An interlayer exciton in a magnetic field

The carriers' planes are d = 0.5 apart, so v = 1/√(r² + 0.25). In excitonic units the relative motion in the continuum plane has H = −½∇² + V, with V = −v + 0.125r² for equal masses and zero pseudomomentum in a field B = 1. Enclose E, the third level with angular momentum m = 0.

Bounds are rounded outwards (lower ones down, upper ones up), and coefficients so as to lower each tangent and raise the parabola. Gaps and percentages come from the printed numbers.

Near 0, v ≈ 2 − 4r², and far out v ≈ 1/r − 0.125/r³. Since V ≥ −1/r, the Coulomb level with two nodes, n = 5/2, gives E ≥ −1²/(2·2.5²) = −2/25. V is convex in 1/r, so it lies above its tangent at r = 2, 1.471 − 2.914/r. Hence E ≥ 1.471 − 2.914²/(2·2.5²) ≥ 0.791. V is concave in r², so it lies below the parabola −0.488 + 0.1428r² that touches at r = 3. Its frequency is ω = √0.2856, so E ≤ −0.488 + 5ω ≤ 2.185.

Some values, each from the unrounded v:
r | r·v | V | tangent | parabola
0.08 | 0.158 | −1.97 | −35.0 | −0.487
0.3 | 0.514 | −1.70 | −8.24 | −0.475
0.7 | 0.814 | −1.10 | −2.69 | −0.418
1 | 0.894 | −0.769 | −1.44 | −0.345
2 | 0.970 | 0.0149 | 0.0140 | 0.0832
3 | 0.986 | 0.796 | 0.500 | 0.797
4 | 0.992 | 1.75 | 0.743 | 1.80
7 | 0.997 | 5.98 | 1.05 | 6.51
10 | 0.999 | 12.4 | 1.18 | 13.8

Temple's E ≥ ⟨H⟩ − variance/(ρ − ⟨H⟩) needs a floor ρ under all but three levels of m = 0. The tangent at r = 2.5, with n = 7/2, gives 2.328 − 4.85²/(2·3.5²) ≥ 1.367, which is below E. Counting nodes in a staircase below V gives ρ = 3.

Lehmann's and Ritz's bounds from (1 + αr)exp(−αr), with a geometric sequence of α chosen afresh in each row. The moments (uncertified) are Ritz's, and the variance is that of the mixture with the highest Temple bound. Gaps are relative to the last ⟨v⟩.
functions | first α | ratio | ⟨r⟩ | ⟨v⟩ | variance | lower | upper | gap/⟨v⟩ | seconds, given the α
3 | 1.2 | 1.2 | 2.73 | 0.660 | 0.64 | 0.9 | 2.5 | 3.2 | 0.03
4 | 1 | 1.5 | 3.27 | 0.480 | 0.87 | 1.0 | 2.4 | 2.8 | 0.03
5 | 1 | 1.2 | 3.02 | 0.493 | 0.31 | 1.77 | 2.10 | 0.65 | 0.05
7 | 0.9 | 1.2 | 2.83 | 0.505 | 0.093 | 1.937 | 2.011 | 0.15 | 0.06
10 | 0.9 | 1.2 | 2.76 | 0.508 | 0.0087 | 1.9814 | 1.9885 | 0.014 | 0.06
14 | 1 | 1.2 | 2.76 | 0.507 | 0.0016 | 1.98671 | 1.98758 | 0.0017 | 0.08
19 | 0.7 | 1.2 | 2.76 | 0.507 | 1.8e-4 | 1.98732 | 1.98745 | 2.6e-4 | 0.2

So 1.98732 ≤ E ≤ 1.98745. Half of the variance comes from r < 5.0 with three functions, and from r < 5.0 with 19. Relative to ⟨v⟩, the earlier lower bounds fall short of the best upper one by 408% (Coulomb) and 236% (tangent).

Varying d:
d | tangent | parabola | lower | upper
0.175 | 0.781 | 2.181 | 1.85314 | 1.85387
0.35 | 0.785 | 2.182 | 1.93744 | 1.93826
0.5 | 0.791 | 2.185 | 1.98732 | 1.98745
0.7 | 0.802 | 2.189 | 2.03544 | 2.03637
1.4 | 0.861 | 2.21 | 2.1391 | 2.1404